Weighted clusters for the spin-1/2 Heisenberg model in a field on the stacked breathing kagome lattice, J = (0.4, 1, 0.3), h = 0.5

Spins 1/2 sit on the infinite stacked breathing kagome lattice (identical layers directly above each other). Its 3D cell has three sites (A1 to A3), and A2(1,−1,0) is A2 shifted by (1,−1,0) cells. Each cell's nine bonds form three symmetry classes:
class 1, J₁ = 0.4: A1–A2, A1–A3, A2–A3 (in a layer, making triangles)
class 2, J₂ = 1: A1–A2(1,−1,0), A1–A3(0,−1,0), A2–A3(−1,0,0) (in a layer, making triangles)
class 3, J₃ = 0.3: A1–A1(0,0,1), A2–A2(0,0,1), A3–A3(0,0,1) (between layers, making chains)
H = Σ J Sᵢ·Sⱼ − h Σ Sᶻᵢ counts each bond once, with h = 0.5 and ħ = 1. Bound the ground-state energy per site, e.

Bounds are rounded outwards (lower ones down, upper ones up). Unless stated otherwise, gaps and percentages come from the printed numbers.

Let c₁, c₂, c₃ be the means of ⟨S·S⟩ over each class and m that of ⟨Sᶻ⟩ over the sites. Then e = 0.4 c₁ + c₂ + 0.3 c₃ − 0.5 m. Let each bond take the field (5/34)|J| from each end. One bond splits by its total Sᶻ, with levels −0.3, 0.1, 7/170, 27/170 in class 1; −0.75, 0.25, 7/68, 27/68 in class 2; −0.225, 0.075, 21/680, 81/680 in class 3. Term by term, e ≥ −0.3 − 0.75 − 0.225 = −1.2750.

Any state bounds e from above. These repeat a unit along the given cell vectors, perhaps with commuting or disjoint gates on top, so that interval arithmetic can evaluate them on the infinite lattice.
optimized unit | repeated by | e ≤
six unentangled spins | (1,0,0) (0,1,0) (0,0,2) | −0.2731
six spins with 18 commuting gates exp(−iθSᶻSᶻ), one a bond, in local axes | (1,0,0) (0,1,0) (0,0,2) | −0.3659
one 12-site cluster | (1,0,0) (0,1,0) (0,0,4) | −0.3630
one 12-site cluster joined by four 3-site gates | (1,0,0) (0,1,0) (0,0,4) | −0.3727

For Anderson's cluster bound, spread one cell's total couplings, 1.2 for c₁, 3 for c₂, 0.9 for c₃ and −1.5 for m, over the matching terms in a cluster, to make an operator W. Averaged over its symmetry copies, ⟨W⟩ = 3e in the ground state, so e ≥ λ/3 for its lowest eigenvalue λ. The weights can be tuned, and other terms added with weights that cancel over equivalent places, since neither changes that average. These are five of 38 clusters tried with tuned weights, each the best trade-off of bound and simplicity in its size range, except IV, picked as a weaker contrast:
I, A1 with its six neighbours and one further site: A1, A2, A3, A2(1,−1,0), A3(0,−1,0), A1(0,0,1), A1(0,0,−1), A2(0,−1,0)
II, a class-2 bond with eight of its nine neighbours: A1, A2(1,−1,0), A3(0,−1,0), A3, A2, A1(0,0,1), A1(0,0,−1), A2(1,−1,1), A2(1,−1,−1), A1(1,−1,0)
III, a class-2 bond with its nine neighbours: A1, A2(1,−1,0), A3(0,−1,0), A3, A3(1,−1,0), A2, A1(1,−1,0), A1(0,0,1), A1(0,0,−1), A2(1,−1,1), A2(1,−1,−1)
IV, a class-3 bond with six of its ten neighbours and four further sites: A1, A1(0,0,1), A1(0,0,−1), A1(0,0,2), A2, A3, A2(0,0,1), A3(0,0,1), A3(0,−1,−1), A2(1,−1,−1), A3(0,−1,2), A2(1,−1,2)
V, a class-2 triangle with eleven of its twelve neighbours: A1, A3(0,−1,0), A2(1,−1,0), A1(0,0,1), A1(0,0,−1), A2(1,−1,1), A2(1,−1,−1), A2, A3, A3(0,−1,1), A3(0,−1,−1), A1(0,−1,0), A2(0,−1,0), A1(1,−1,0)

The table has certified lower bounds on e, with the number of free weights in brackets. The gap is from a row's best bound to the best trial state's energy, relative to that energy's magnitude, 0.3727.
cluster | sites | bonds by class | equal weights | tuned weights | added pair terms | added three-site terms | gap | seconds
I | 8 | 4+3+2 | −0.5576 | −0.4392 (11) | −0.4383 (33) | −0.4358 (94) | 17% | 1
II | 10 | 4+5+4 | −0.6191 | −0.4352 (14) | −0.4300 (50) | −0.4246 (195) | 14% | 33
III | 11 | 6+5+4 | −0.6029 | −0.4286 (8) | −0.4253 (24) | −0.4223 (74) | 13% | 9
IV | 12 | 6+6+5 | −0.5008 | −0.4772 (7) | −0.4737 (23) | −0.4672 (63) | 25% | 14
V | 14 | 7+9+6 | −0.4767 | −0.4227 (23) | not run | not run | 13% | 22
On III, tuned weights close 76% of the gap from −0.6029, added pair terms 1.4% and added three-site terms 1.3%. The 11 sites of III beat the 12 of IV by 0.0449.

Number the sites of III from 1 to 11. Each row's terms share its weight evenly.
for | terms | equal weight | mean in a ground state of that W | tuned weight
c₁ | 1–4, 2–5 | 0.4 | 0.000 | 0.498
c₁ | 1–6, 2–7 | 0.4 | 0.000 | 0.498
c₁ | 4–6, 5–7 | 0.4 | −0.750 | 0.204
c₂ | 1–2 | 0.6 | −0.633 | 1.131
c₂ | 1–3, 2–3 | 1.2 | −0.038 | 1.849
c₂ | 8–10, 9–11 | 1.2 | −0.690 | 0.02
c₃ | 1–8, 1–9, 2–10, 2–11 | 0.9 | −0.208 | 0.9
m | 1, 2 | −3/11 | −0.018 | −0.977
m | 3 | −3/22 | 0.485 | −0.145
m | 4, 5 | −3/11 | 0.000 | −0.074
m | 6, 7 | −3/11 | 0.000 | −0.075
m | 8, 9, 10, 11 | −6/11 | 0.013 | −0.229
Equal weights let c₂ be −0.690 on 8–10 but −0.038 on the equivalent 1–3. Tuning gives these two terms the weights 0.010 and 0.92, and both means become −0.233 in a mixture of the tuned W's lowest states. For total Sᶻ = −5/2, −3/2, −1/2, 1/2, 3/2, W's lowest levels are −1.2654, −1.2817, −1.2860, −1.2859, −1.2859, and no other sector goes below the least of them. With these rounded weights, interval Cholesky factorization proves W ≥ −1.2861, so e ≥ −0.4287. The table's −0.4286 comes from a separate certificate, with the weights tuned to seven decimals.

That optimum still tells apart operators that the lattice makes equivalent. Added terms equalize the sets (a) and (b) in turn, each the best of up to four tried, using two of the 16 further free weights.
set | added terms | mean just before its turn | weight
(a) | SˣSˣ + SʸSʸ on 1–10, 1–11, 2–8, 2–9 | 0.106 | 0.272
(a) | SˣSˣ + SʸSʸ on 3–8, 3–9, 3–10, 3–11 | 0.019 | −0.272
(b) | Sᶻ₁Sᶻ₁₀, Sᶻ₁Sᶻ₁₁, Sᶻ₂Sᶻ₈, Sᶻ₂Sᶻ₉ | 0.081 | 0.22
(b) | Sᶻ₃Sᶻ₈, Sᶻ₃Sᶻ₉, Sᶻ₃Sᶻ₁₀, Sᶻ₃Sᶻ₁₁ | 0.012 | −0.22
The twelve earlier weights are now 0.496, 0.496, 0.208, 1.119, 1.744, 0.137, 0.9, −0.964, −0.126, −0.066, −0.066, −0.278. With this rounding, W ≥ −1.2778, so e ≥ −0.4260, a gain of 0.0027. With unrounded weights, the two steps bring 29% and 71% of the gain. The table's −0.4253 comes from a separate certificate, with all 24 free weights tuned to seven decimals.

The best lower bound is the table's entry for III with added three-site terms, whose certificate isn't printed. So −0.4223 ≤ e ≤ −0.3727, which is 0.0996 to 0.1492 below the unentangled state's −0.2731. Diagonalizing 15 sites with periods (1,0,1) (1,−1,−1) (0,1,−3) gives an uncertified −0.3773.
uncertified mean | optimum of cluster III | best trial state | difference × coefficient in e
c₁ | −0.1787 | −0.1061 | 0.0290
c₂ | −0.2288 | −0.2242 | 0.0046
c₃ | −0.2615 | −0.1891 | 0.0217
m | 0.0871 | 0.0987 | −0.0058
The last column adds up to 0.0495, which differs from cluster III's gap of 0.0496 owing to rounding.

Retuning cluster III, without added terms, at other values of h gives these bounds, beside its uncertified means:
h | e ≥ | c₁ | c₂ | c₃ | m
0.1 | −0.4037 | −0.18 | −0.24 | −0.31 | 0.02
0.3 | −0.4120 | −0.18 | −0.23 | −0.29 | 0.06
0.7 | −0.4518 | −0.15 | −0.23 | −0.23 | 0.13
0.9 | −0.4804 | −0.14 | −0.23 | −0.20 | 0.15
1.3 | −0.5475 | −0.13 | −0.21 | −0.17 | 0.18
Used as a trial state at another h, the original ground state has energy e + (−m)(h − 0.5), which can't be below that row's bound. Since e ≤ −0.3727, h = 1.3 gives m ≤ (−0.5475 + 0.3727)/(−0.8) ≤ 0.219 and h = 0.1 gives m ≥ (−0.4037 + 0.3727)/0.4 ≥ −0.078.